How small can Po⁶⁸⁺ be?

Po⁶⁸⁺ (sulfur-like polonium) has 16 electrons and a fixed nucleus, with H = Σᵢ(−½∇ᵢ² − 84/rᵢ) + W (continuum, nonrelativistic, atomic units), where W sums 1/rᵢⱼ over 120 pairs. What do bounds on energies prove about ⟨Σrᵢ⟩, ⟨Σrᵢ²⟩ and ⟨Σ1/rᵢ²⟩ in an exact ground state, of energy E?

Bounds are rounded outwards (lower ones down, upper ones up), as are the two percentages that pin ⟨Σ1/rᵢ²⟩. The gap and percentages come from the printed numbers.

The Hartree–Fock determinant [Ne] 3s² 3p⁴ ³P gives E ≤ −15226. So for an observable A and any number t, a lower bound L on H + tA gives, in the ground state, t⟨A⟩ ≥ L − E ≥ L + 15226. Smearing the 16 electrons to Gaussians of width s lowers their repulsion, and their difference from a screening charge (charges q shaped like exp(−r²/a²)) has a positive Coulomb energy. Dropping that square gives Onsager's inequality W ≥ Σᵢu(rᵢ) − D, with u(r) = maxₛ[Σq erf(r/√(a² + s²))/r − 1/(√(2π)s)] and D = ΣΣqq′/√(π(a² + a′²)). That leaves independent electrons, whose lowest levels we add up. At t = 0, (q, a) = (1.9, 0.018), (6.7, 0.053), (7.3, 0.15) gives D ≤ 1266.77 (the unrounded sum of self-energies near 80.0, 338, 142 and cross terms near 257, 104, 347). At a few radii, with one term for each Gaussian and the smeared electron's self-energy last, adding the terms as rounded:

r | best s | u(r) | screened charge 84 − ru
0.01 | 0.012 | 92 + 138 + 55 − 33 = 252 | 81.5
0.02 | 0.015 | 73 + 131 + 54 − 27 = 231 | 79.4
0.05 | 0.025 | 37.2 + 103.5 + 52.3 − 16.0 = 177.0 | 75.2
0.1 | 0.045 | 18.9 + 64.2 + 46.2 − 8.9 = 120.4 | 72.0
0.2 | 0.088 | 9.5 + 33.3 + 32.7 − 4.5 = 71.0 | 69.8
0.5 | 0.24 | 3.79 + 13.35 + 14.42 − 1.66 = 29.90 | 69.1

Lower bounds on the filled levels of −½∇² − 84/r + u are 1s² −3292.07, 2s² −729.29, 2p⁶ −714.82, 3s² −300.61, 3p⁴ −294.88, so E ≥ −14112.38 − 1266.77 ≥ −15380. That gap, 154 or 1.0% of the upper bound's size, gets divided by t, so t can't be small, while a large t distorts the atom.

The virial theorem puts the kinetic energy at T ≤ 15380. Hardy's inequality gives ⟨Σ1/rᵢ²⟩ ≤ 8T ≤ 123040. Filling oscillator shells, 2 × 1.5 + 6 × 2.5 + 8 × 3.5 = 46, gives ⟨Σrᵢ²⟩ ≥ 46²/2T ≥ 0.068. Filling hydrogenic ones gives ⟨Σ1/rᵢ⟩ ≤ 2√((2/2 + 8/8 + 6/18)T) ≤ 379, so ⟨Σrᵢ⟩ ≥ 16²/379 ≥ 0.67. Adding tA to the one-electron potential, and refitting the screening, gives, around the best t:

A | t | L | ⟨A⟩
Σ1/rᵢ² | −0.015 | −15957 | ≤ 48734
Σ1/rᵢ² | −0.03 | −16628 | ≤ 46734
Σ1/rᵢ² | −0.07 | −19180 | ≤ 56486
Σ1/rᵢ² | 0.015 | −14873 | ≥ 23533
Σ1/rᵢ² | 0.03 | −14427 | ≥ 26633
Σ1/rᵢ² | 0.07 | −13446 | ≥ 25428
Σrᵢ | 500 | −14632 | ≥ 1.18
Σrᵢ | 1000 | −13991 | ≥ 1.23
Σrᵢ | 2000 | −12782 | ≥ 1.22
Σrᵢ² | 2000 | −14988 | ≥ 0.119
Σrᵢ² | 5000 | −14579 | ≥ 0.129
Σrᵢ² | 10000 | −13988 | ≥ 0.123

With the term 5000r², (q, a) = (1.7, 0.018), (7.1, 0.055), (7.2, 0.11) gives D ≤ 1446.00 and, per electron, the lower bounds 1s² −3276.58, 2s² −685.13, 2p⁶ −678.14, 3d⁶ −190.04, so H + tA ≥ −13132.50 − 1446.00 ≥ −14579. Hence ⟨Σrᵢ²⟩ ≥ (−14579 + 15226)/5000 ≥ 0.129. Compared with t = 0, this filling has 6 more in 3d, with 2 fewer in 3s and 4 fewer in 3p.

With the term 1000r, (q, a) = (1.8, 0.018), (7, 0.055), (7.2, 0.11) gives D ≤ 1454.55 and, per electron, the lower bounds 1s² −3258.61, 2s² −642.95, 2p⁶ −639.08, 3d⁶ −149.74, so H + tA ≥ −12536.04 − 1454.55 ≥ −13991. Hence ⟨Σrᵢ⟩ ≥ (−13991 + 15226)/1000 ≥ 1.23.

The term −0.03/r² lowers the effective l of s states to √(¼ − 0.06) − ½ = −0.064. Then (q, a) = (1.8, 0.016), (6.9, 0.051), (7.3, 0.15) gives D ≤ 1314.17 and, per electron, the lower bounds 1s² −3779.74, 2s² −781.26, 2p⁶ −728.30, 3s² −314.16, 3p⁴ −298.28, so H + tA ≥ −15313.24 − 1314.17 ≥ −16628. Hence ⟨Σ1/rᵢ²⟩ ≤ (−16628 + 15226)/(−0.03) ≤ 46734.

For comparison, per electron in the determinant's (not canonical) orbitals:

subshell | ⟨1/r²⟩ | ⟨r⟩ | ⟨r²⟩
1s | 13962 | 0.0180 | 0.000433
2s | 1607 | 0.0747 | 0.00653
2p | 533 | 0.0631 | 0.00480
3s | 430 | 0.176 | 0.0350
3p | 143 | 0.166 | 0.0315
sum over all 16 | 35768 | 1.58 | 0.239

So ⟨Σ1/rᵢ²⟩, of which 1s supplies 78%, is pinned between 74% and 131% of the determinant's value. The bound on ⟨Σrᵢ⟩ reaches 78% (from T alone, 42%), and that on ⟨Σrᵢ²⟩, of which 3p supplies 53%, reaches 54% (from T alone, 28%). Neither gets an upper bound, since for t < 0 the energy is unbounded below.